A lower bound worked in full for HOCHS with C–O at 1.9 Å, (4e, 4o)

The model geometry is planar Cs, with these bond lengths in Å: C–S 1.62; C–O 1.32; C–H1 1.09; O–H2 0.97. Angles: S–C–O 126°, H1–C–O 110°, H2–O–C 108°. Dihedral: S–C–O–H2 0°. From there C–O is set to 1.9 Å, the pieces moving rigidly. H is the Coulomb Hamiltonian of 4 electrons in the 4 natural orbitals of a ¹A′ CASSCF/cc-pVDZ solution, with 14 inner orbitals (12 a′, 2 a″) kept full.

Orbitals (Cs labels; main atomic weights):
1 (a″): π(C–S); S 3p 59%, C 2p 40%
2 (a′): σ(C–O); O 2p 61%, C 2p 29%
3 (a′): σ*(C–O); C 2p 40%, O 2p 37%
4 (a″): π*(C–S); C 2p 58%, S 3p 41%

With E_pq = Σ_σ a†_pσ a_qσ, and leaving out the constant energy of the nuclei and inner orbitals, H = Σ h_pq E_pq + ½ Σ (pq|rs)(E_pq E_rs − δ_qr E_ps). The integrals below, rounded to whole millihartrees (mEh), define this finite model, whose lower bounds say nothing about the continuum. Those not related to them by permutation symmetry are zero.
h₁₁ = −1393, h₂₂ = −1615, h₃₃ = −1333, h₄₄ = −1223, h₁₄ = 149, h₂₃ = −61
(11|11) = 415, (22|22) = 561, (33|33) = 586, (44|44) = 442, (11|22) = 274, (11|33) = 310, (11|44) = 411, (22|33) = 556, (22|44) = 309, (33|44) = 355
(12|12) = 6, (13|13) = 10, (14|14) = 126, (23|23) = 202, (24|24) = 11, (34|34) = 18
(11|14) = −5, (11|23) = 79, (12|13) = 7, (12|24) = −7, (12|34) = −9, (13|24) = −9, (13|34) = −11, (14|22) = −81, (14|23) = −37, (14|33) = −97, (14|44) = −43, (22|23) = −78, (23|33) = −40, (23|44) = 96, (24|34) = 14

Enclose its lowest singlet energy E by a trial state and a certificate short enough to check.

Energy bounds are rounded outwards (lower ones down, upper ones up), and floors on eigenvalues and the certificate's constant are rounded down. Gaps come from the printed energies.

The determinant Φ with occupations |2200⟩ has E₀ = 2h₁₁ + 2h₂₂ + (11|11) + (22|22) + 4(11|22) − 2(12|12) = −3956. These orthogonal functions have its spin:
E₃₂²Φ/2, with coupling to Φ (23|23) = 202, lies −2h₂₂ + 2h₃₃ − (22|22) + (33|33) − 4(11|22) + 4(11|33) + 2(12|12) − 2(13|13) = 725 above it
E₄₁²Φ/2, with coupling to Φ (14|14) = 126, lies −2h₁₁ + 2h₄₄ − (11|11) + (44|44) − 4(11|22) + 4(22|44) + 2(12|12) − 2(24|24) = 497 above it
E₃₁²E₄₂²Φ/4, with coupling to Φ 0
On Φ and these, H − E₀ has the lower triangle [0; 202, 725; 126, 0, 497; 0, 126, 202, 1256]. The coefficients 1, −0.26, −0.24, 0.06 give E ≤ −3956 − 93.11/1.1288 ≤ −4038.48. Full CI, which is numerically exact, gives E ≤ −4041.231, so the correlation energy E₀ − E is 85.231 mEh.

On 4 electrons, H is a sum over pairs of K = (h + h′)/3 + v, where h and h′ act on the pair's two electrons and v is their repulsion. A singlet has on average 3 singlet and 3 triplet pairs. Each costs at least K's lowest eigenvalue for its spin (the D condition). The normalized pair 11 has 2×(−1393)/3 + 415 = −513.7, and 12 has (−1393 − 1615)/3 + 274 ± 6. Here are K's blocks, as rounded lower triangles, each with a floor on its eigenvalues that was proved by exact elimination.
Singlet 11, 14, 22, 23, 33, 44: [−513.7; 63.2, −335.0; 6.0, −9.9, −515.7; 9.9, −18.0, −139.1, −224.7; 10.0, −15.6, 202.0, −85.3, −302.7; 126.0, 9.4, 11.0, 19.8, 18.0, −373.3] ≥ −652.5
Singlet 12, 13, 24, 34: [−722.7; 65.7, −588.7; −38.3, −46.0, −626.0; −46.0, −58.3, 89.7, −479.0] ≥ −753.0
Triplet 12, 13, 24, 34: [−734.7; 51.7, −608.7; 24.3, 28.0, −648.0; 28.0, 36.3, 61.7, −515.0] ≥ −755.3
Triplet 14: −587.0
Triplet 23: at least −628.7
So E ≥ −3×753.0 − 3×755.3 = −4524.9, a gap of 567% of the correlation energy.

Holes give the Q condition. The full shell has the Fock elements F₁₁ = −1393 + 415 + 2×274 − 6 + 2×310 − 10 + 2×411 − 126 = 870, F₂₂ = −1615 + 561 + 2×274 − 6 + 2×556 − 202 + 2×309 − 11 = 1005, F₃₃ = −1333 + 586 + 2×310 − 10 + 2×556 − 202 + 2×355 − 18 = 1465, F₄₄ = −1223 + 442 + 2×411 − 126 + 2×309 − 11 + 2×355 − 18 = 1214, F₁₄ = −237 and F₂₃ = 150, and the energy tr(h + F) = −1010. Its 4 holes have −F for h and the same repulsion, and form 3 singlet and 3 triplet pairs.
Singlet 11, 14, 22, 23, 33, 44: [−165.0; 104.7, −157.7; 6.0, −9.9, −109.0; 9.9, −18.0, −181.0, −65.3; 10.0, −15.6, 202.0, −127.3, −390.7; 126.0, 50.9, 11.0, 19.8, 18.0, −367.3] ≥ −500.9
Singlet 12, 13, 24, 34: [−345.0; 36.0, −458.3; −9.0, −46.0, −419.7; −46.0, −29.0, 60.0, −520.0] ≥ −555.1
Triplet 12, 13, 24, 34: [−357.0; 22.0, −478.3; −5.0, 28.0, −441.7; 28.0, 7.0, 32.0, −556.0] ≥ −568.3
Triplet 14: at least −409.7
Triplet 23: at least −469.4
So E ≥ −1010 − 3×555.1 − 3×568.3 = −4380.2, a gap of 398%.

Subtracting squares first does better. Let γ_pq = ⟨E_pq⟩ and Γ_pq,rs = Σ_στ ⟨a†_pσ a†_qτ a_sτ a_rσ⟩ = Γ_qp,sr = Γ_rs,pq in a real state, so that ⟨H⟩ = Σ h_pq γ_pq + ½ Σ (pr|qs) Γ_pq,rs. ‖B‖² is ⟨B†B⟩ summed over any spin components, P†_pq = a†_p↑a†_q↓ + a†_q↑a†_p↓ (one term if p = q), and σ_pq = a†_p σ a_q with Pauli's matrices.
s₁ = ‖P†₂₂ − 0.57P†₂₃ + 0.25P†₃₃‖² = 1.7123 − 1.3249γ₂₂ − 0.3874γ₃₃ + 1.425γ₂₃ + 0.5Γ₂₂,₂₂ + 0.3249Γ₂₃,₂₃ + 0.3249Γ₂₃,₃₂ + 0.03125Γ₃₃,₃₃ − 1.14Γ₂₂,₂₃ + 0.25Γ₂₂,₃₃ − 0.285Γ₂₃,₃₃
s₂ = ‖P†₁₁ + 0.29P†₁₄ + 0.24P†₄₄‖² = 1.2258 − 1.0841γ₁₁ − 0.1417γ₄₄ − 0.7192γ₁₄ + 0.5Γ₁₁,₁₁ + 0.0841Γ₁₄,₁₄ + 0.0841Γ₁₄,₄₁ + 0.0288Γ₄₄,₄₄ + 0.58Γ₁₁,₁₄ + 0.24Γ₁₁,₄₄ + 0.1392Γ₁₄,₄₄
s₃ = ‖E₂₃ + 0.26E₃₂ + 0.1E₄₄ − 0.09E₄₁‖² = 0.0081γ₁₁ + 0.0676γ₂₂ + γ₃₃ + 0.01γ₄₄ − 0.018γ₁₄ + 0.0081Γ₁₄,₄₁ + 1.0676Γ₂₃,₃₂ + 0.01Γ₄₄,₄₄ − 0.18Γ₁₂,₄₃ − 0.0468Γ₁₃,₄₂ − 0.018Γ₁₄,₄₄ + 0.52Γ₂₂,₃₃ + 0.252Γ₂₄,₃₄
s₄ = ‖E₁₄ − 0.78E₂₃ + 0.31E₄₁ − 0.3E₃₂‖² = 0.0961γ₁₁ + 0.09γ₂₂ + 0.6084γ₃₃ + γ₄₄ + 1.0961Γ₁₄,₄₁ + 0.6984Γ₂₃,₃₂ + 0.62Γ₁₁,₄₄ − 1.0836Γ₁₂,₄₃ − 1.746Γ₁₃,₄₂ + 0.468Γ₂₂,₃₃
s₅ = ‖σ₁₁ − 0.28σ₂₃‖² = 3γ₁₁ + 0.2352γ₃₃ − 3Γ₁₁,₁₁ − 0.1568Γ₂₃,₂₃ − 0.0784Γ₂₃,₃₂ + 0.56Γ₁₂,₁₃ + 1.12Γ₁₂,₃₁
s₆ = ‖E₂₁ − 0.93E₂₄ − 0.87E₃₄ + 0.78E₁₃‖² = γ₁₁ + 0.6084γ₃₃ + 1.6218γ₄₄ − 1.86γ₁₄ + Γ₁₂,₂₁ + 0.6084Γ₁₃,₃₁ + 0.8649Γ₂₄,₄₂ + 0.7569Γ₃₄,₄₃ + 1.56Γ₁₁,₂₃ − 1.86Γ₁₂,₂₄ − 1.74Γ₁₃,₂₄ − 1.4508Γ₁₄,₃₂ − 1.3572Γ₁₄,₃₃ + 1.6182Γ₂₄,₄₃
s₇ = ‖σ₁₄ − 0.74σ₂₃ − 0.29σ₄₁ + 0.27σ₃₂‖² = 0.2523γ₁₁ + 0.2187γ₂₂ + 1.6428γ₃₃ + 3γ₄₄ − 2.1682Γ₁₄,₁₄ − 1.0841Γ₁₄,₄₁ − 1.241Γ₂₃,₂₃ − 0.6205Γ₂₃,₃₂ + 1.74Γ₁₁,₄₄ − 1.9384Γ₁₂,₃₄ − 0.9692Γ₁₂,₄₃ + 3.2732Γ₁₃,₂₄ + 1.6366Γ₁₃,₄₂ + 1.1988Γ₂₂,₃₃
s₈ = ‖E₂₄ − 0.85E₃₄ + 0.64E₂₁ − 0.57E₁₃‖² = 0.4096γ₁₁ + 0.3249γ₃₃ + 1.7225γ₄₄ + 1.28γ₁₄ + 0.4096Γ₁₂,₂₁ + 0.3249Γ₁₃,₃₁ + Γ₂₄,₄₂ + 0.7225Γ₃₄,₄₃ − 0.7296Γ₁₁,₂₃ + 1.28Γ₁₂,₂₄ − 1.088Γ₁₃,₂₄ − 1.14Γ₁₄,₃₂ + 0.969Γ₁₄,₃₃ − 1.7Γ₂₄,₄₃
s₉ = ‖P†₁₁ + 0.9P†₂₂‖² = 1.81 − γ₁₁ − 0.81γ₂₂ + 0.5Γ₁₁,₁₁ + 0.405Γ₂₂,₂₂ + 0.9Γ₁₁,₂₂

In ⟨H⟩ − 225.9s₁ − 230.4s₂ − 109s₃ − 38s₄ − 7.3s₅ − 10s₆ − 6s₇ − 6s₈ − 1.9s₉, these coefficients change:
constant: −1.7123×225.9 − 1.2258×230.4 − 1.81×1.9 ≥ −672.68
γ₁₁: −1393 + 1.0841×230.4 − 0.0081×109 − 0.0961×38 − 3×7.3 − 10 − 0.2523×6 − 0.4096×6 + 1.9 ≈ −1181.73
γ₂₂: −1615 + 1.3249×225.9 − 0.0676×109 − 0.09×38 − 0.2187×6 + 0.81×1.9 ≈ −1326.27
γ₃₃: −1333 + 0.3874×225.9 − 109 − 0.6084×38 − 0.2352×7.3 − 0.6084×10 − 1.6428×6 − 0.3249×6 ≈ −1397.21
γ₄₄: −1223 + 0.1417×230.4 − 0.01×109 − 38 − 1.6218×10 − 3×6 − 1.7225×6 ≈ −1274
γ₁₄: 298 + 0.7192×230.4 + 0.018×109 + 1.86×10 − 1.28×6 ≈ 476.59
γ₂₃: −122 − 1.425×225.9 ≈ −443.91
Γ₁₁,₁₁: 207.5 − 0.5×230.4 + 3×7.3 − 0.5×1.9 = 113.25
Γ₁₂,₂₁: 6 − 10 − 0.4096×6 ≈ −6.46
Γ₁₃,₃₁: 10 − 0.6084×10 − 0.3249×6 ≈ 1.97
Γ₁₄,₁₄: 411 − 0.0841×230.4 + 2.1682×6 ≈ 404.63
Γ₁₄,₄₁: 126 − 0.0841×230.4 − 0.0081×109 − 1.0961×38 + 1.0841×6 ≈ 70.59
Γ₂₂,₂₂: 280.5 − 0.5×225.9 − 0.405×1.9 ≈ 166.78
Γ₂₃,₂₃: 556 − 0.3249×225.9 + 0.1568×7.3 + 1.241×6 ≈ 491.2
Γ₂₃,₃₂: 202 − 0.3249×225.9 − 1.0676×109 − 0.6984×38 + 0.0784×7.3 + 0.6205×6 ≈ −10.01
Γ₂₄,₄₂: 11 − 0.8649×10 − 6 ≈ −3.65
Γ₃₃,₃₃: 293 − 0.03125×225.9 ≈ 285.94
Γ₃₄,₄₃: 18 − 0.7569×10 − 0.7225×6 ≈ 6.1
Γ₄₄,₄₄: 221 − 0.0288×230.4 − 0.01×109 ≈ 213.27
Γ₁₁,₁₄: −10 − 0.58×230.4 ≈ −143.63
Γ₁₁,₂₂: 6 − 0.9×1.9 = 4.29
Γ₁₁,₂₃: 14 − 1.56×10 + 0.7296×6 ≈ 2.78
Γ₁₁,₄₄: 126 − 0.24×230.4 − 0.62×38 − 1.74×6 ≈ 36.7
Γ₁₂,₁₃: 158 − 0.56×7.3 ≈ 153.91
Γ₁₂,₂₄: −14 + 1.86×10 − 1.28×6 = −3.08
Γ₁₂,₃₁: 14 − 1.12×7.3 ≈ 5.82
Γ₁₂,₃₄: −18 + 1.9384×6 ≈ −6.37
Γ₁₂,₄₃: −74 + 0.18×109 + 1.0836×38 + 0.9692×6 ≈ −7.39
Γ₁₃,₂₄: −18 + 1.74×10 − 3.2732×6 + 1.088×6 ≈ −13.71
Γ₁₃,₄₂: −74 + 0.0468×109 + 1.746×38 − 1.6366×6 ≈ −12.37
Γ₁₄,₃₂: −18 + 1.4508×10 + 1.14×6 ≈ 3.35
Γ₁₄,₃₃: −22 + 1.3572×10 − 0.969×6 ≈ −14.24
Γ₁₄,₄₄: −86 − 0.1392×230.4 + 0.018×109 ≈ −116.11
Γ₂₂,₂₃: −156 + 1.14×225.9 ≈ 101.53
Γ₂₂,₃₃: 202 − 0.25×225.9 − 0.52×109 − 0.468×38 − 1.1988×6 ≈ 63.87
Γ₂₃,₃₃: −80 + 0.285×225.9 ≈ −15.62
Γ₂₄,₃₄: 192 − 0.252×109 ≈ 164.53
Γ₂₄,₄₃: 28 − 1.6182×10 + 1.7×6 ≈ 22.02
Sharing each, unrounded, among its equal moments gives new integrals, and a new K.
Singlet 11, 14, 22, 23, 33, 44: [−561.32; 10.77, −343.35; 4.29, −9.90, −550.62; 1.96, −7.33, −32.84, −426.64; 10.00, −10.07, 63.87, −115.67, −359.59; 36.70, 30.23, 11.00, 19.80, 18.00, −422.78] ≥ −570.65
Singlet 12, 13, 24, 34: [−568.46; 5.88, −547.68; −3.11, −13.04, −561.40; −6.88, −28.57, 19.29, −529.31] ≥ −570.49
Triplet 12, 13, 24, 34: [−555.54; 0.06, −551.61; 0.03, −0.67, −554.11; 0.51, 6.57, −2.73, −541.50] ≥ −555.67
Triplet 14, 23: [−484.54; −10.67, −406.62] ≥ −485.98
So E ≥ −672.68 − 3×570.65 − 3×555.67 = −4051.64, a gap of 12%, and with the short trial state −4051.64 ≤ E ≤ −4038.48.

What each square buys, with the weights optimized afresh each time:
square | E ≥ with those up to it | E ≥ with all but it
s₁ | −4266 | −4295
s₂ | −4139.1 | −4176.0
s₃ | −4105.2 | −4082.1
s₄ | −4078.2 | −4088.8
s₅ | −4063.6 | −4072.5
s₆ | −4059.3 | −4058.9
s₇ | −4056.3 | −4056.8
s₈ | −4053.4 | −4053.7
s₉ | −4050.5 | −4053.4

A semidefinite program over all squares of aa, a†a† and a†a (DQG) certifies −4043.55 (a gap of 2.7%, in 0.04 s). Adding T1 and T2′, the sums of two squares of cubic operators whose three-electron terms cancel, gives −4041.333 (a gap of 0.12%, in 0.1 s).